Ising model on the rectangular lattice, with J₁, J₂, J₃, J₄, J₅ and J₇

The infinite rectangular lattice consists of the integer points (x, y), with metric R² = x² + 2y². Each site has a spin σ = ±1, and H = Σ J σᵢσⱼ, counting each pair once, with couplings labelled by symmetry class.

class | R² | example | pairs per site
1 | 1 | (0,0) to (1,0) | 1
2 | 2 | (0,0) to (0,1) | 1
3 | 3 | (0,0) to (1,1) | 2
4 | 4 | (0,0) to (2,0) | 1
5 | 6 | (0,0) to (2,1) | 2
7 | 9 | (0,0) to (1,2) | 2

Bound the ground-state energy per site, E₀, for (J₁, J₂, J₃, J₄, J₅, J₇) = (4, −1, 1, −1, 1, −1), (3, 1, −1, 2, 1, 1), (20, 6, 14, 19, 12, 13), (3, 3, 1, 1, −2, 1), (−4, 2, 1, −1, −1, 1), (3, 1, 1, 1, −1, 1), (−5, 3, 2, 3, 1, 1) and (−4, −2, −1, 4, −1, 2).

With spatial averages C = ⟨σᵢσⱼ⟩, the energy per site is E = J₁C₁ + J₂C₂ + 2J₃C₃ + J₄C₄ + 2J₅C₅ + 2J₇C₇. An inequality that holds in every state of a small cluster can be averaged over all the cluster's symmetry images. That makes it a linear constraint on these moments in any configuration, periodic or not. Below, a, b, c, … are the values on a cluster's sites, in order, and brackets give the classes of their pairs. Each step adds a constraint that the last optimum violates, and minimizes E again. The steps were picked from a wider search, with the final certificate known.

For (4, −1, 1, −1, 1, −1), E = 4C₁ − C₂ + 2C₃ − C₄ + 2C₅ − 2C₇. Term by term, E ≥ −12 at the moments (C₁, C₂, C₃, C₄, C₅, C₇) = (−1, 1, −1, 1, −1, 1).
On the right triangle a (0,0), b (2,0), c (0,1) [ac in class 2; ab in 4; bc in 5], ⟨(b+c−a)²⟩ = 3 − 2C₂ − 2C₄ + 2C₅ ≥ 1, as the sum is odd, so L₁ = 1 − C₂ − C₄ + C₅ ≥ 0. It was −2 at the last optimum; now linear programming gives E ≥ −10 at (−1, 1, −1, −1, −1, 1).
On the triangle a (0,0), b (2,0), c (1,2) [ab in 4; ac, bc in 7], (a+b−c)² ≥ 1 gives L₂ = 1 + C₄ − 2C₇ ≥ 0. It was −2, but (−1, −1, −1, 1, −1, 1) still reaches −10.
On (0,0), (1,0), (0,1) [ab in 1; ac in 2; bc in 3], (a+b+c)² ≥ 1 gives L₃ = 1 + C₁ + C₂ + C₃ ≥ 0. It was −2; now E ≥ −8 at (−1, 1, −1, 1, 1, 1).
On (0,0), (2,1), (1,2) [bc in 3; ab in 5; ac in 7], (b+c−a)² ≥ 1 gives L₄ = 1 + C₃ − C₅ − C₇ ≥ 0. It was −2, but (−1, 1, −1, −1/3, −1/3, 1/3) still reaches −8.
On (0,0), (1,0), (2,0) [ab, bc in 1; ac in 4], (a+b+c)² ≥ 1 gives L₅ = 1 + 2C₁ + C₄ ≥ 0. It was −4/3; now E ≥ −7 at (−1, 0, 0, 1, 0, 1).
The certificate is E + 7 = (5/2)L₁ + (3/4)L₂ + (3/2)L₃ + (1/2)L₄ + (3/4)L₅ + (1 + C₁), in which no term is negative. From above, a search of periodic cells suggests σ = −1 only where 2x + y ≡ 0, 1 mod 4 (4-site cell). Per cell 4 of 4, 2 of 4, 4 of 8, 0 of 4, 4 of 8 and 0 of 8 pairs are antiparallel, which matches the optimum, so E₀ = −7.
Relative to the ordering energy (a uniformly random configuration’s energy minus this one’s), 7, the gap went 71%, 43%, 43%, 14%, 14%, 0, and dropping one constraint reopens it to 71% (L₁), 4.8% (L₂), 43% (L₃), 14% (L₄) or 14% (L₅). For general couplings the multipliers are (2J₃ + 2J₅ − J₂)/2 on L₁, (J₂ − 2J₃ + 2J₅ − 4J₇)/4 on L₂, (J₂ + 2J₃ + 2J₅)/2 on L₃, (2J₃ − J₂ − 2J₅)/2 on L₄, (6J₃ + 4J₄ + 2J₅ + 4J₇ − 3J₂)/4 on L₅ and J₁ + J₂ − 4J₃ − 2J₄ − 2J₅ − 2J₇ on (1 + C₁). Varying J₄ alone, the proof holds for −7/4 ≤ J₄ ≤ −1/2.

For (3, 1, −1, 2, 1, 1), E = 3C₁ + C₂ − 2C₃ + 2C₄ + 2C₅ + 2C₇. With L₁ to L₅, E ≥ −9 at (0, −1, 1, −1, −1, −1).
On the sites of L₂, (a+b+c)² ≥ 1 gives L₆ = 1 + C₄ + 2C₇ ≥ 0. It was −2; now E ≥ −8 at (−1, −1, 1, 1, −1, −1).
The certificate is E + 8 = (3/2)L₅ + (1/2)L₆ + (1 + C₂) + 2(1 − C₃) + 2(1 + C₅) + (1 + C₇). Take σ = −1 only where x + y ≡ 0 mod 2 (2-site cell). Per cell 2 of 2, 2 of 2, 0 of 4, 0 of 2, 4 of 4 and 4 of 4 pairs are antiparallel, which matches the optimum, so E₀ = −8.
Relative to the ordering energy, 8, the gap went 13%, 0, and dropping one constraint reopens it to 25% (L₅) or 13% (L₆). As C₄ = 1 + L₆ − 2(1 + C₇), and C₄ ≤ 1 always, any configuration within ε of E₀ has 1 − 2ε ≤ C₄ ≤ 1.

For (20, 6, 14, 19, 12, 13), E = 20C₁ + 6C₂ + 28C₃ + 19C₄ + 24C₅ + 26C₇. With L₁ to L₆, E ≥ −215/3 at (−1/3, 1/3, −1, −1/3, −1, −1/3).
On the sites of L₄, (a+b+c)² ≥ 1 gives L₇ = 1 + C₃ + C₅ + C₇ ≥ 0. It was −4/3; now E ≥ −49 at (0, −1, 0, −1, −1, 0).
On the sites of L₁, (a+b+c)² ≥ 1 gives L₈ = 1 + C₂ + C₄ + C₅ ≥ 0. It was −2; now E ≥ −47 at (0, 0, −1, −1, 0, 0).
On (0,0), (2,0), (1,1) [ac, bc in 3; ab in 4], (a+b+c)² ≥ 1 gives L₉ = 1 + 2C₃ + C₄ ≥ 0. It was −2; now E ≥ −41 at (−1/3, −1/3, −1/3, −1/3, −1/3, −1/3).
On a (0,0), b (1,0), c (2,0), d (0,1), e (2,1) [ab, bc in 1; ad, ce in 2; bd, be in 3; ac, de in 4; ae, cd in 5], ⟨(a+b+c+d+e)²⟩ = 5 + 4C₁ + 4C₂ + 4C₃ + 4C₄ + 4C₅ ≥ 1, so L₁₀ = 1 + C₁ + C₂ + C₃ + C₄ + C₅ ≥ 0. It was −2/3; now E ≥ −37 at (−1/2, 0, −1/2, 0, 0, −1/2).
The certificate is E + 37 = 7L₅ + 4L₆ + 18L₇ + 2L₉ + 6L₁₀. Take σ = −1 only where x ≡ 0, 1 mod 4 (4-site cell). Per cell 2 of 4, 0 of 4, 4 of 8, 4 of 4, 8 of 8 and 4 of 8 pairs are antiparallel, and the moments are (0, 1, 0, −1, −1, 0), so E₀ = −37.
Relative to the ordering energy, 37, the gap went 94%, 32%, 27%, 11%, 0, and dropping one constraint reopens it to 25% (L₅), 22% (L₆), 32% (L₇), 11% (L₉) or 11% (L₁₀). The simpler choice of σ = −1 only where x + y ≡ 0 mod 2 (2-site cell) has moments (−1, −1, 1, 1, −1, −1), so the certificate's nonzero term is L₉ = 4, and it lies 2·4 = 8 above the lower bound.

For (3, 3, 1, 1, −2, 1), E = 3C₁ + 3C₂ + 2C₃ + C₄ − 4C₅ + 2C₇. With L₁ to L₁₀, E ≥ −9 at (−1, −1, 1, 1, 1, −1).
On the sites of L₄, (a−b+c)² ≥ 1 gives L₁₁ = 1 − C₃ − C₅ + C₇ ≥ 0. It was −2; now E ≥ −8 at (0, −1, 0, −1, 1, 0).
The certificate is E + 8 = (5/2)L₃ + (1/4)L₅ + (3/4)L₆ + (1/2)L₁₁ + (1/2)(1 + C₂) + (7/2)(1 − C₅). Take σ = −1 only where x + 2y ≡ 0, 1 mod 4 (4-site cell). Per cell 2 of 4, 4 of 4, 4 of 8, 4 of 4, 0 of 8 and 4 of 8 pairs are antiparallel, which matches the optimum, so E₀ = −8.
Relative to the ordering energy, 8, the gap went 13%, 0, and dropping one constraint reopens it to 63% (L₃) or 13% (L₁₁). Dropping just L₅ or L₆ costs nothing. For general couplings the multipliers are (J₁ + 2J₃ − 2J₄ + 2J₇)/2 on L₃, (J₁ − 2J₃ + 2J₄ − 2J₇)/4 on L₅, (2J₃ + 2J₄ + 2J₇ − J₁)/4 on L₆, (J₁ − 2J₃ − 2J₄ + 2J₇)/2 on L₁₁, (2J₂ + 2J₄ − J₁ − 2J₃ − 2J₇)/2 on (1 + C₂) and (2J₃ + 2J₄ − J₁ − 4J₅ − 2J₇)/2 on (1 − C₅). Varying J₄ alone, the proof holds for 1/2 ≤ J₄ ≤ 3/2. Below 1/2 the structure is beaten by σ = −1 only where x ≡ 0 mod 2 (2-site cell), with moments (−1, 1, −1, 1, 1, −1).

For (−4, 2, 1, −1, −1, 1), E = −4C₁ + 2C₂ + 2C₃ − C₄ − 2C₅ + 2C₇. With L₁ to L₁₁, E ≥ −13 at (1, −1, −1, 1, 1, −1).
On (0,0), (1,0), (2,1) [ab in 1; bc in 3; ac in 5], (b+c−a)² ≥ 1 gives L₁₂ = 1 − C₁ + C₃ − C₅ ≥ 0. It was −2; now E ≥ −9 at (1, −1, 0, 1, 0, −1).
On (0,0), (0,1), (1,2) [ab in 2; bc in 3; ac in 7], (a+b+c)² ≥ 1 gives L₁₃ = 1 + C₂ + C₃ + C₇ ≥ 0. It was −1; now E ≥ −23/3 at (1, −1, 1/3, 1, 1/3, −1/3).
On the sites of L₃, (a−b+c)² ≥ 1 gives L₁₄ = 1 − C₁ + C₂ − C₃ ≥ 0. It was −4/3; now E ≥ −7 at (1, 0, 0, 1, 0, −1).
The certificate is E + 7 = (1/2)L₁₁ + (3/2)L₁₂ + (3/2)L₁₃ + (1/2)L₁₄ + 2(1 − C₁) + (1 − C₄). Take σ = −1 only where y ≡ 0, 1 mod 4 (4-site cell). Per cell 0 of 4, 2 of 4, 4 of 8, 0 of 4, 4 of 8 and 8 of 8 pairs are antiparallel, which matches the optimum, so E₀ = −7.
Relative to the ordering energy, 7, the gap went 86%, 29%, 9.5%, 0, and dropping one constraint reopens it to 29% (L₁₂), 9.5% (L₁₃) or 9.5% (L₁₄). Dropping just L₁₁ costs nothing. The simpler choice of σ = −1 only where y ≡ 0 mod 2 (2-site cell) has moments (1, −1, −1, 1, −1, 1), so the certificate's nonzero term is L₁₁ = 4, and it lies (1/2)·4 = 2 above the lower bound.

For (3, 1, 1, 1, −1, 1), E = 3C₁ + C₂ + 2C₃ + C₄ − 2C₅ + 2C₇. With L₁ to L₁₄, E ≥ −7 at (−1, 1, −1, 1, 1, −1).
The certificate is E + 7 = L₃ + L₅ + (1 + C₃) + 2(1 − C₅) + 2(1 + C₇). Take σ = −1 only where x ≡ 0 mod 2 (2-site cell). Per cell 2 of 2, 0 of 2, 4 of 4, 0 of 2, 0 of 4 and 4 of 4 pairs are antiparallel, which matches the optimum, so E₀ = −7.
For general couplings the multipliers are J₂ on L₃, J₄ on L₅, J₁ − J₂ − 2J₄ on (1 + C₁), 2J₃ − J₂ on (1 + C₃), −2J₅ on (1 − C₅) and 2J₇ on (1 + C₇). Varying J₅ alone, the proof holds for J₅ ≤ 0.

For (−5, 3, 2, 3, 1, 1), E = −5C₁ + 3C₂ + 4C₃ + 3C₄ + 2C₅ + 2C₇. With L₁ to L₁₄, E ≥ −29/3 at (1, −1/3, −1/3, −1/3, −1/3, −1/3).
On the sites of L₅, (a−b+c)² ≥ 1 gives L₁₅ = 1 − 2C₁ + C₄ ≥ 0. It was −4/3; now E ≥ −9 at (1, −1, −1, 1, −1, 1).
The certificate is E + 9 = (1/2)L₇ + (3/2)L₈ + L₉ + (3/2)L₁₃ + (1/2)L₁₅ + 4(1 − C₁). Take σ = −1 only where y ≡ 0 mod 2 (2-site cell). Per cell 0 of 2, 2 of 2, 4 of 4, 0 of 2, 4 of 4 and 0 of 4 pairs are antiparallel, which matches the optimum, so E₀ = −9.
Relative to the ordering energy, 9, the gap went 7.4%, 0, and dropping one constraint reopens it to 7.4% (L₁₅). Dropping just L₇, L₈, L₉ or L₁₃ costs nothing. As C₂ = −1 − (1/2)L₇ + (1/2)L₈ + (1/2)L₁₃ − (1/2)L₁₅ + (1 − C₁), and C₂ ≥ −1 always, any configuration within ε of E₀ has −1 ≤ C₂ ≤ −1 + (1/3)ε.

For (−4, −2, −1, 4, −1, 2), E = −4C₁ − 2C₂ − 2C₃ + 4C₄ − 2C₅ + 4C₇. With L₁ to L₁₅, E ≥ −8 at (0, 1, 1, −1, 0, 0).
On the sites of L₁₃, (a−b+c)² ≥ 1 gives L₁₆ = 1 − C₂ − C₃ + C₇ ≥ 0. It was −1, but (0, 1, 0, −1, 1, 0) still reaches −8.
On the sites of L₁, (a+b−c)² ≥ 1 gives L₁₇ = 1 − C₂ + C₄ − C₅ ≥ 0. It was −2; now E ≥ −6 at (1/2, 1/2, 0, 0, 1/2, −1/2).
On a (0,0), b (1,0), c (2,0), d (0,1), e (1,1) [ab, bc, de in 1; ad, be in 2; ae, bd, ce in 3; ac in 4; cd in 5], ⟨(a−b+c−d+e)²⟩ = 5 − 6C₁ − 4C₂ + 6C₃ + 2C₄ − 2C₅ ≥ 1, so L₁₈ = 2 − 3C₁ − 2C₂ + 3C₃ + C₄ − C₅ ≥ 0. It was −1, but (2/5, 2/5, 1/5, −1/5, 2/5, −2/5) still reaches −6.
On a (0,0), b (2,0), c (0,1), d (2,1), e (1,2) [ac, bd in 2; ce, de in 3; ab, cd in 4; ad, bc in 5; ae, be in 7], ⟨(a+b−c−d+e)²⟩ = 5 − 4C₂ − 4C₃ + 4C₄ − 4C₅ + 4C₇ ≥ 1, so L₁₉ = 1 − C₂ − C₃ + C₄ − C₅ + C₇ ≥ 0. It was −3/5; now E ≥ −21/4 at (5/8, 1/4, 1/8, 1/4, 1/4, −5/8).
On a (0,0), b (1,0), c (2,0), d (0,1), e (1,1), f (2,1), g (1,2), add these lines, whose means follow the arrows:
  −(ab + bc + de + ef) → −4C₁
  −(ad + cf) − 2be → −4C₂
  ae + bd + bf + ce − (dg + fg) → 2C₃
  ac + df → 2C₄
  −(af + cd) → −2C₅
  ag + cg → 2C₇
Over 2⁷ states the least sum is −4, so L₂₀ = 2 − 2C₁ − 2C₂ + C₃ + C₄ − C₅ + C₇ ≥ 0. It was −1/4; now E ≥ −26/5 at (3/5, 1/5, 1/5, 1/5, 1/5, −3/5).
The certificate is E + 26/5 = (4/5)L₆ + (3/5)L₁₁ + (9/5)L₁₅ + (2/5)L₁₆ + (6/5)L₁₉ + (1/5)L₂₀. Take σ = −1 only where x − 2y ≡ 0, 1, 2, 3, 4 mod 10 (10-site cell). Per cell 2 of 10, 4 of 10, 8 of 20, 4 of 10, 8 of 20 and 16 of 20 pairs are antiparallel, which matches the optimum, so E₀ = −26/5.
Relative to the ordering energy, 26/5, the gap went 54%, 54%, 15%, 15%, 0.96%, 0, and dropping one constraint reopens it to 15% (L₆), 5.8% (L₁₁), 35% (L₁₅), 4.4% (L₁₆), 15% (L₁₉) or 0.96% (L₂₀). The simpler choice of σ = −1 only where x ≡ 0, 1 mod 4 (4-site cell) has moments (0, 1, 0, −1, −1, 0), so the certificate's nonzero term is L₁₁ = 2, and it lies (3/5)·2 = 6/5 above the lower bound.

The searches whose results were kept took 0.8 s.